Weighted Anderson clusters for a spin-(½, 1, 3/2, 3/2) Heisenberg strip with four sites, three triangles and one pendant spin per cell

Each cell n ∈ ℤ has spins aₙ, bₙ, cₙ and dₙ of lengths ½, 1, 3/2 and 3/2 (ħ = 1), and

H = Σₙ [aₙ·bₙ + aₙ·cₙ + dₙ·aₙ₊₁ + aₙ·dₙ + cₙ·aₙ₊₁ + cₙ·dₙ + dₙ·cₙ₊₁].

Bound the ground-state energy per cell, e, by sharing each coupling among its copies in a finite cluster, equally and then optimally.

Gaps come from the printed, rounded bounds.

If the translates of K add up to H, then e is at least K's lowest level. All bounds are verified and rounded outwards. On the consecutive sites d₁, a₂, b₂, c₂, d₂, a₃ (written d₁…a₃), equal shares give

K = a₂·b₂ + a₂·c₂ + (1/2) (d₁·a₂ + d₂·a₃) + a₂·d₂ + c₂·a₃ + c₂·d₂ + d₁·c₂.

The lowest sectors of K begin at −7.108 for total spin ½ (21 multiplets), −7.530 for 3/2 (33), −7.8054 for 5/2 (33) and −5.678 for 7/2 (24). So e ≥ −7.806.

The lowest multiplet has ⟨d₁·a₂⟩ = −0.57 and ⟨d₂·a₃⟩ = 0.69. To first order, moving part of a positive coupling to a copy with a higher mean raises the level. Optimizing and rounding gives

K = a₂·b₂ + a₂·c₂ + 0.25 d₁·a₂ + 0.75 d₂·a₃ + a₂·d₂ + c₂·a₃ + c₂·d₂ + d₁·c₂.

The lowest sectors of K begin at −7.342 for total spin ½, −7.551 for 3/2, −7.520 for 5/2 and −5.635 for 7/2. So e ≥ −7.551.

Matrix-product states of bond dimension χ give e ≤ −6.177 (χ = 2), −6.678 (χ = 4), −6.810 (χ = 8), −6.864 (χ = 16), −6.891 (χ = 32) and −6.902 (χ = 48). For 7 of the 9 clusters tried, picked by their results, the table has the lower bound with equal shares, that level's total spin, and the bound with optimized shares. A gap is the distance to −6.902 as a fraction of |e| ≈ 6.902.

cluster | spins | states | equal shares | total spin | gap | optimized | gap | time
c₁…d₂ | 6 | 1536 | −7.317 | 5/2 | 6.0% | −7.317 | 6.0% | 0.03 s
a₁…c₂ | 7 | 2304 | −7.821 | 3/2 | 13% | −7.534 | 9.2% | 0.1 s
d₁…b₃ | 7 | 2304 | −7.821 | 3/2 | 13% | −7.534 | 9.2% | 0.1 s
c₁…a₃ | 7 | 3072 | −7.560 | 2 | 9.5% | −7.298 | 5.7% | 0.1 s
b₁…d₂ | 7 | 4608 | −7.317 | degenerate | 6.0% | −7.317 | 6.0% | 0.06 s
a₁…d₂ | 8 | 9216 | −7.531 | 3 | 9.1% | −7.282 | 5.5% | 0.4 s
a₁…a₃ | 9 | 18432 | −7.454 | 3/2 | 8.0% | −7.254 | 5.1% | 2 s

So −7.254 ≤ e ≤ −6.902. The lower bound comes from the row a₁…a₃, by a separate certificate that is not printed. The cluster a₁…c₂, which cuts d₀·a₁, c₀·a₁, d₀·c₁ on the left and a₂·d₂, c₂·a₃, c₂·d₂ on the right, leaves an optimized gap of 0.632, which is 1.6 times the 0.396 of c₁…a₃, which cuts a₁·c₁, a₁·d₁, d₀·c₁ on the left and a₃·b₃, a₃·c₃, a₃·d₃, d₂·c₃ on the right. On c₁…a₃ optimizing gains 0.262. With the rest kept equal, reweighting dₙ·aₙ₊₁ alone recovers 52% of the unrounded gain; cₙ·aₙ₊₁ alone, 4%; cₙ·dₙ alone, 56% (separate gains need not add up).

On a₁…a₃, the rounded shares below, listed from left to right, prove e ≥ −7.256. This cluster's −7.254 in the table above uses the shares before rounding. At the optimum, some state of the lowest level gives all copies of a term one mean. The means are uncertified.

term | copies' means at equal shares | new shares | common mean at the optimum | trial state
aₙ·bₙ | −0.92, −0.82 | 0.14, 0.86 | −0.776 | −0.875
aₙ·cₙ | −0.49, −0.12 | 0.24, 0.76 | −0.036 | −0.046
dₙ·aₙ₊₁ | 0.14, −1.03 | 0.82, 0.18 | 0.005 | 0.032
aₙ·dₙ | 0.15, −0.20 | 0.35, 0.65 | −0.423 | −0.266
cₙ·aₙ₊₁ | −0.41, 0.29 | 0.74, 0.26 | −0.500 | −0.347
cₙ·dₙ | −2.74, −2.54 | 0.52, 0.48 | −2.465 | −2.535
dₙ·cₙ₊₁ | −3.11 | 1 | −3.060 | −2.865

With coupling J on dₙ·cₙ₊₁, the cluster d₁…a₃ has these rounded best shares. The upper bounds use χ ≤ 16.

J | equal-share bound | shares of dₙ·aₙ₊₁ | e ≥ | e ≤
0.25 | −5.896 | 0.1, 0.9 | −5.492 | −5.038
0.5 | −6.440 | 0.2, 0.8 | −6.090 | −5.549
1.5 | −9.327 | 0.3, 0.7 | −9.150 | −8.360
2 | −10.929 | 0.38, 0.62 | −10.794 | −9.959